Bounds on ground-state correlations in the site-dependent Hubbard model on the two-leg ladder with flux π at n = 13/8

Spin-½ electrons move on an infinite one-dimensional lattice with sites A, B, C and D in each cell. Each cell's bonds, with the far end's cell offset in brackets, are of two types:
  α: A–C, C–A(1), with t = 1; B–D, D–B(1), with t = −1
  β (rungs): A–B, C–D, with t = 2
Each site has three bonds.

  H = −Σ_bonds t T_ij + Σ_sites U d_i,

with T_ij = Σ_σ (c†_iσ c_jσ + h.c.), n_i = n_i↑ + n_i↓ and d_i = n_i↑ n_i↓. Here U = −4 on A and D; U = 12 on B and C. There are n = 13/8 electrons per site, or 13/2 per cell, and e is the ground-state energy per site. What can be proved about ⟨d(B0)⟩ and ⟨T(B0,D0)⟩ and about other local means, in any ground state averaged over the translations and point symmetries of H? Sites are named by position, so B1 is site B of cell 1.

Bounds and proved ranges are rounded outwards (lower ends down, upper ends up), and a tiny safety margin can shift even round values. Percentages and ratios come from the printed numbers.

Averaging also over spin rotations changes none of the means bounded here. The state's expectation values (moments) have the given density, and obey four more kinds of constraint. Minimizing and maximizing a mean over all symmetric moments that do so is a semidefinite program, whose dual certifies the range. Symmetries may change signs of c, so within a type a hopping on a bond of opposite t counts with a minus sign.

Positivity: ⟨O†O⟩ ≥ 0 for every O on one bond, and for all linear combinations of the following. Operators are taken from windows: those of radius 0 to 5, counted in bonds, around the site B0 hold 1, 4, 8, 12, 16 and 20 sites. The largest supplies c_i; b_i. That of radius 1 supplies S_i; {n_i, n_i²}; c_i c_i; c†_i c_j; c_i c_j; ñ_i c_j; S_i c_j; c†_i c_j c_j; S_i S_j; S_i c_l; ñ_i c_l; S_i b_j. Here a pair i, j is a bond; l is two bonds from i; ñ_i = n_i − 1; b_iσ = (2n_i,−σ − 1)c_iσ; S is the spin. Adjoints and all spin components are included. Positivity is also imposed for all O on the sites A0 B0 C0, A0 B0 D0, A0 C0 A1 and B0 D0 B1. These involve 841 moments and give e ≥ −0.65460.

Energy: a ground state lies below every trial state. Uncorrelated sites, filled at random so as to minimize just the on-site terms, have energy −0.5. A mean-field state (local spins up to 0.37, hardly any net spin) gives e ≤ −0.65094. Matrix-product states of bond dimension 16, 40 and 100 give e ≤ −0.65061, −0.65098 and −0.65117. So the moments' energy is held below −0.65117.

Stationarity: ⟨[H, O]⟩ = 0 for every number-conserving O. A search among O of low degree gave 47 independent equations with no new moments, raising the bound to −0.65458. Of six simple examples, the three most violated without stationarity follow. We write P_ij = c†_i↑ c†_i↓ c_j↓ c_j↑ + h.c., X_ij = Σ_σ (c†_iσ c_jσ + h.c.) n_i,−σ, Y_ij = Σ_σ (c†_iσ c_jσ + h.c.)(n_i,−σ − n_j,−σ)², S_ij = ½ c†_i σ c_j + h.c. (σ being the Pauli matrices) and R_kij = c†_k↑ c†_k↓ (c_i↓ c_j↑ + c_j↓ c_i↑) + h.c.
O = Σ_σ c†_iσ c_jσ − h.c., with i = B0, j = A0, gives after merging equivalent terms
  −4⟨n(A0)⟩ + 4⟨n(B0)⟩ + 4⟨X(A0,B0)⟩ + 12⟨X(B0,A0)⟩ = 0.
From the best trial state's unrounded means these terms are about −7.93, 5.07, 0.71 and 2.15, which cancel to two decimals. Without stationarity, the moments found at the lowest and highest ⟨d(B0)⟩ make it −0.42 and 0.48.
O = Σ_σ n_i,−σ c†_iσ c_jσ − h.c., with i = B0, j = A0, gives after merging equivalent terms
  8⟨d(B0)⟩ − 2⟨n(A0) n(B0)⟩ + 8⟨S(A0)·S(B0)⟩ + 4⟨P(A0,B0)⟩ + 2⟨X(A0,B0)⟩ + 14⟨X(B0,A0)⟩ − 2⟨Y(A0,B0)⟩ + 2⟨X(B0,C0)⟩ + ⟨n(B0) T(A0,D0)⟩ − 4⟨S(B0)·S(A0,D0)⟩ − 2⟨R(B0,A0,D0)⟩ = 0.
From the best trial state's unrounded means these terms are about 2.14488, −5.01044, −0.01480, 0.00000, 0.35430, 2.50446, −0.00354, 0.00006, 0.01040, 0.01464 and 0.00006, with sum 0.00002. Without stationarity, the moments found at the lowest and highest ⟨d(B0)⟩ make it −0.42 and 0.48.
O = Σ_σ n_i,−σ c†_iσ c_jσ − h.c., with i = A0, j = B0, gives after merging equivalent terms
  8⟨d(A0)⟩ − 2⟨n(A0) n(B0)⟩ + 8⟨S(A0)·S(B0)⟩ + 4⟨P(A0,B0)⟩ − 10⟨X(A0,B0)⟩ − 6⟨X(B0,A0)⟩ + 6⟨Y(A0,B0)⟩ − 2⟨X(A0,D0)⟩ − ⟨n(A0) T(B0,C0)⟩ + 4⟨S(A0)·S(B0,C0)⟩ + 2⟨R(A0,B0,C0)⟩ = 0.
From the best trial state's unrounded means these terms are about 7.8563, −5.0104, −0.0148, 0.0000, −1.7715, −1.0733, 0.0106, −0.0002, −0.0022, −0.0230 and 0.0286, with sum 0.0001. Without stationarity, the moments found at the lowest and highest ⟨d(B0)⟩ make it 0.41 and −0.47.

Stability: the state is a ground state of H − μN for some chemical potential μ, so ⟨O†[H − μN, O]⟩ ≥ 0. This is imposed for linear combinations of one-site operators from the window of radius 1. Since μ is unknown, they have to conserve N. For Hermitian O it is the sum rule ⟨[O, [H, O]]⟩ ≥ 0:
  O = d(B0) gives 2⟨X(B0,A0)⟩ − 2⟨X(B0,D0)⟩ ≥ 0;
  O = n(B0) gives 2⟨T(A0,B0)⟩ − 2⟨T(B0,D0)⟩ ≥ 0.

The table has the proved ranges as constraints are added, and then as some are weakened again.
constraints | ⟨d(B0)⟩ | ⟨T(B0,D0)⟩ | seconds
single bonds and energy | 0.2524 to 0.3674 | −0.5450 to −0.0588 | 0.1
positivity and energy | 0.2637 to 0.2751 | −0.1549 to −0.0956 | 6
+ stationarity | 0.2679 to 0.2695 | −0.1255 to −0.1161 | 5
+ stability | 0.2679 to 0.2695 | −0.1255 to −0.1161 | 5
no energy ceiling | 0.2645 to 0.8150 | −0.2680 to 0.0001 | 4
no energy ceiling and no stability | 0.2645 to 0.9857 | −0.2680 to 0.2620 | 4
For ⟨T(B0,D0)⟩, stationarity narrows the range by 84%. With no ceiling it is 29 times as wide, and there stability cuts 49% of the range.

With all constraints, the proved ranges are these, beside uncertified values.
mean | bonds apart | proved range | best trial state | mean field
⟨n(B0)⟩ | 0 | 1.2679 to 1.2692 | 1.2681 | 1.2680
⟨n(A0)⟩ | 0 | 1.9808 to 1.9821 | 1.9819 | 1.9820
⟨d(B0)⟩ | 0 | 0.2679 to 0.2695 | 0.2681 | 0.2680
⟨d(A0)⟩ | 0 | 0.9811 to 0.9822 | 0.9820 | 0.9821
⟨T(B0,D0)⟩ | 1 | −0.1255 to −0.1161 | −0.1168 | −0.1159
⟨T(A0,B0)⟩ | 1 | 0.1778 to 0.1796 | 0.1789 | 0.1788
⟨T(D0,D1)⟩ | 2 | −0.0210 to −0.0124 | −0.0151 | −0.0139
⟨S(A0)·S(B0)⟩ | 1 | −0.0055 to 0.0020 | −0.0019 | −0.0013
⟨S(B0)·S(D0)⟩ | 1 | −0.008 to 0.004 | −0.003 | −0.002
⟨S(D0)·S(D1)⟩ | 2 | −0.0049 to 0.0018 | −0.0001 | −0.00001
⟨S(A0)·S(D0)⟩ | 2 | −0.0017 to 0.0008 | 0.0000 | 0.00002
⟨n(B0) n(D0)⟩ | 1 | 2.5045 to 2.5139 | 2.5098 | 2.5098
⟨n(A0) n(B0)⟩ | 1 | 2.5022 to 2.5083 | 2.5052 | 2.5052
⟨n(A0) n(D0)⟩ | 2 | 3.9235 to 3.9307 | 3.9279 | 3.9282
⟨n(D0) n(D1)⟩ | 2 | 3.923 to 3.937 | 3.928 | 3.928
⟨P(A0,B0)⟩ | 1 | −0.0003 to 0.0004 | 0.0000 | 0.0000

The sign of the spin correlation is left open for ⟨S(A0)·S(B0)⟩, ⟨S(B0)·S(D0)⟩, ⟨S(D0)·S(D1)⟩ and ⟨S(A0)·S(D0)⟩. The ranges prove, for instance, ⟨n(A0)⟩ > ⟨n(B0)⟩ and ⟨d(A0)⟩ > ⟨d(B0)⟩. They exclude the mean-field value of ⟨T(B0,D0)⟩. The energy itself is known to 2.3% of the 0.15117 gained over the uncorrelated sites: −0.65458 ≤ e ≤ −0.65117.